Bounds on the lowest ²B₂ and ⁴B₂ levels of Li₂H₂⁵⁺ (R × 2R rectangle, R = 1.25 bohr)

Three electrons move in the continuum around fixed nuclei: Li(1), H(1), H(2) and Li(2) go round a rectangle, whose side Li(1)–H(1) is R and whose side H(1)–H(2) is 2R, where R = 1.25. In atomic units Ĥ = h₁ + h₂ + h₃ + 1/r₁₂ + 1/r₁₃ + 1/r₂₃, with h = −∇²/2 − 3/r_Li(1) − 1/r_H(1) − 1/r_H(2) − 3/r_Li(2). Energies omit the nuclear repulsion, 2·3/1.25 + 1/2.5 + 9/2.5 + 2·3/2.795 ≈ 10.947. The point group is C2v, with Li(1) at (0, −1.25, −0.31), H(1) at (0, −1.25, 0.94), H(2) at (0, 1.25, 0.94) and Li(2) at (0, 1.25, −0.31). In each of the sectors ²B₂ (transforming like y) and ⁴B₂, the levels are E₀ ≤ E₁ ≤ …, with each multiplet counted once. Enclose E₀.

Bounds are rounded outwards (lower ones and ρ down, upper ones up). Percentage gaps come from the printed numbers.

The simplest bound unites the centres. With the hydrogen-like g_A = −∇²/2 − 8/r_A, h = (3/8)g_Li(1) + (1/8)g_H(1) + (1/8)g_H(2) + (3/8)g_Li(2), so dropping the repulsion and filling each g's shells gives at least −72 for doublets (1s² 2s) and −48 for quartets (1s 2s 2p). The states of h below −1.81 are counted by the eigenvalues above 1 of its Birman–Schwinger kernel. Expanding that in 1540 Sturmians, with a bound on the rest, shows that eigenvalue number 21 is at most 0.974, so there are only 20: 8×a₁ + 6×b₂ + 4×b₁ + 2×a₂. Gaussian orbitals |i⟩ approximate those, and a₂ + 2×a₁ + 3×b₂ + b₁ more allow for correlation. Bounds on their residuals prove h ≥ Σ eᵢ|i⟩⟨i| − 1.81(1 − P), where P projects on all 27. These are the main ones used below, with their radius about the centre of charge, their mean inverse distance from each kind of centre (which shows where they sit) and their e:

orbital | √⟨r²⟩ | ⟨1/r_Li(1)⟩ | ⟨1/r_H(1)⟩ | e
1a₁ | 1.37 | 1.67 | 0.60 | −6.910
1b₂ | 1.39 | 1.71 | 0.60 | −6.855
2a₁ | 1.40 | 0.75 | 0.81 | −4.045
3a₁ | 1.55 | 0.71 | 0.63 | −3.655
2b₂ | 1.8 | 0.68 | 0.97 | −3.606
1b₁ | 1.7 | 0.64 | 0.52 | −3.410
1a₂ | 1.9 | 0.66 | 0.52 | −2.977
4a₁ | 2.2 | 0.60 | 0.45 | −2.929
5a₁ | 2.2 | 0.50 | 0.52 | −2.424

Without repulsion a configuration has its bare energy, the sum of its e. Bazley's projection restores part of the repulsion: by Cauchy–Schwarz, 1/r₁₂ is at least the operator that is (Q r₁₂ Q)⁻¹ on a set Q of orbital pairs and 0 elsewhere. One use of it is to split Ĥ into pairs, as half the sum of hᵢ + hⱼ + 2/rᵢⱼ. Each term is then above −12.953 (³B₂) as a triplet and −12.954 (¹A₁) as a singlet. That gives (3/4)(−12.953 − 12.954) ≥ −19.431 for doublets, which have on average 3/2 pairs of each kind, and (3/2)(−12.953) ≥ −19.430 for quartets, whose three pairs are all triplets. With the three projected repulsions kept together, a state with an electron outside P is only known to lie above the other two electrons' bound plus that electron's −1.81. That is a ceiling on the bounds, at −13.360 − 1.81 = −15.170 for doublets and −13.357 − 1.81 = −15.167 for quartets. With all pairs in Q, the sectors with the lowest bounds are:

sector | lowest configuration | bare | configurations | E₀ ≥
²B₂ | (1a₁)² 1b₂ | −6.910 − 6.910 − 6.855 = −20.675 | 1746 | −18.344
²A₁ | 1a₁ (1b₂)² | −6.910 − 6.855 − 6.855 = −20.620 | 1750 | −18.271
²B₁ | (1a₁)² 1b₁ | −6.910 − 6.910 − 3.410 = −17.230 | 1530 | −15.639
²A₂ | 1a₁ 1b₂ 1b₁ | −6.910 − 6.855 − 3.410 = −17.175 | 1526 | −15.605
⁴B₂ | 1a₁ 1b₂ 2a₁ | −6.910 − 6.855 − 4.045 = −17.810 | 756 | −16.251
⁴A₁ | 1a₁ 1b₂ 2b₂ | −6.910 − 6.855 − 3.606 = −17.371 | 745 | −15.877
⁴A₂ | 1a₁ 1b₂ 1b₁ | −6.910 − 6.855 − 3.410 = −17.175 | 724 | −15.650
⁴B₁ | 1a₁ 1b₂ 1a₂ | −6.910 − 6.855 − 2.977 = −16.742 | 700 | −15.253

The next bare energies in ²B₂ are 1a₁ 1b₂ 2a₁ at −17.810, (1a₁)² 2b₂ at −17.426 and 1a₁ 1b₂ 3a₁ at −17.420. The next bare energies in ⁴B₂ are 1a₁ 1b₂ 3a₁ at −17.420, 1a₁ 1b₂ 4a₁ at −16.694 and 1a₁ 1b₂ 5a₁ at −16.189. With Q limited to pairs of the lowest orbitals (34 s in all), the ceiling and the first two levels' bounds are:

orbitals | ²B₂ ceiling | E₀ ≥ | E₁ ≥ | ⁴B₂ ceiling | E₀ ≥ | E₁ ≥
2 | −15.183 | −18.525 | −17.416 | −15.180 | −17.416 | −17.026
3 | −15.182 | −18.508 | −17.025 | −15.179 | −17.025 | −16.370
4 | −15.177 | −18.498 | −16.974 | −15.174 | −16.379 | −16.294
6 | −15.177 | −18.486 | −16.294 | −15.174 | −16.310 | −16.294
9 | −15.175 | −18.461 | −16.220 | −15.172 | −16.296 | −15.884
13 | −15.174 | −18.445 | −16.205 | −15.171 | −16.284 | −15.834
20 | −15.173 | −18.436 | −16.191 | −15.170 | −16.274 | −15.822
23 | −15.171 | −18.406 | −16.178 | −15.168 | −16.261 | −15.805
27 | −15.170 | −18.344 | −16.161 | −15.167 | −16.251 | −15.780

For a normalized ψ of K symmetrized correlated Gaussians, λ = ⟨Ĥ⟩ is an upper bound and r = (Ĥ − λ)ψ is the residual. If λ < ρ ≤ E₁, then (Ĥ − E₀)(Ĥ − ρ) ≥ 0, which gives Temple's E₀ ≥ λ − ‖r‖²/(ρ − λ). Even with half its kinetic energy, h is certified to stay above −14. So with T the electrons' kinetic energy and any s > 0, Ĥ + c ≥ (T + s)/2 for c = 42 + s/2. Dividing the product by Ĥ + c discounts the residual's short wavelengths, and gives the weighted bound E₀ ≥ λ − μ(ρ + c)/(ρ − λ) for a certified μ ≥ 2⟨r|(T + s)⁻¹|r⟩. Both norms are rounded up far enough to cover the rounding of λ.

²B₂ has ρ = −16.161, s = 10 and c = 47:

K | λ | ‖r‖² | μ | Temple's bound | weighted bound | seconds
2 | −17.271 | 61.1 | 1.30 | −72.4 | −53.389 | 0.2
4 | −17.910 | 47.9 | 0.415 | −45.3 | −25.228 | 0.5
8 | −18.084 | 32.3 | 0.137 | −34.9 | −20.282 | 1.1
16 | −18.144 | 20.5 | 0.0400 | −28.5 | −18.767 | 2.7
32 | −18.160 | 12.0 | 0.0120 | −24.17 | −18.346 | 7.0
64 | −18.1659 | 6.50 | 0.00300 | −21.41 | −18.2121 | 29
128 | −18.16714 | 2.92 | 0.000632 | −19.63 | −18.17686 | 110

In the last row ρ − λ = 2.00614, so the weighted bound subtracts 0.000632·30.839/2.00614 ≤ 0.00972.

⁴B₂ has ρ = −15.78, s = 10 and c = 47:

K | λ | ‖r‖² | μ | Temple's bound | weighted bound | seconds
2 | −15.837 | 45.9 | 0.433 | −821.2 | −253.000 | 0.3
4 | −16.016 | 30.2 | 0.201 | −144.0 | −42.606 | 0.5
8 | −16.120 | 25.3 | 0.124 | −90.6 | −27.507 | 1.1
16 | −16.183 | 16.4 | 0.0495 | −56.9 | −20.018 | 3.2
32 | −16.208 | 10.4 | 0.0177 | −40.6 | −17.500 | 8.6
64 | −16.215 | 5.67 | 0.00477 | −29.3 | −16.558 | 29
128 | −16.2178 | 2.90 | 0.00105 | −22.85 | −16.2927 | 110

In the last row ρ − λ = 0.4378, so the weighted bound subtracts 0.00105·31.22/0.4378 ≤ 0.0749.

Here are the lower bounds together. In brackets is each one's gap to the best upper bound, relative to the ionization energy (the ion's ground energy, from a separate trial function, less this level's upper bound: −13.356 + 18.167 = 4.811 for ²B₂) and the mean electron repulsion (1.529 for ⁴B₂).

method | ²B₂ | ⁴B₂
united centres | −72 (1119%) | −48 (2079%)
bare | −20.675 (52%) | −17.810 (104%)
pairs | −19.431 (26%) | −19.430 (210%)
Bazley, 27 orbitals | −18.344 (3.7%) | −16.251 (2.2%)
Temple | −19.63 (30%) | −22.85 (434%)
weighted | −18.17686 (0.20%) | −16.2927 (4.9%)
E₀ ∈ | [−18.17686, −18.16714] | [−16.251, −16.2178]

⁴B₂ − ²B₂ is in [1.91614, 1.95906], and the first row whose bound on ⁴B₂ proves that order is "bare". Adding at least 10.946 for the centres puts ²B₂ above −7.231, at least 4.491 above separated ground-state Li⁺ + Li²⁺ + H⁺ + H⁺ (at most −(3 − 5/16)² − 9/2 ≤ −11.722, by a screened 1s² trial function). Adding at least 10.946 for the centres puts ⁴B₂ above −5.305, at least 4.195 above separated ground-state Li²⁺ + Li²⁺ + H + H⁺ (−9/2 − 9/2 − 1/2 = −9.5). With only ²A₁ ≥ −18.271 from Bazley's projection, this does not prove ²B₂ to be the lowest doublet. The lowest quartet is ⁴B₂, as the same methods give ⁴A₁ ≥ −15.877, ⁴A₂ ≥ −15.650 and ⁴B₁ ≥ −15.253. The last trial functions have these means, which are not bounds (Σ runs over the electrons or their pairs, and equivalent centres are averaged):

state | kinetic energy | r₁₂ | Σ1/rᵢⱼ | Σ1/r_Li(1) | Σ1/r_H(1)
²B₂ | 11.507 | 1.99 | 2.348 | 4.733 | 1.812
⁴B₂ | 10.513 | 2.25 | 1.529 | 4.033 | 2.030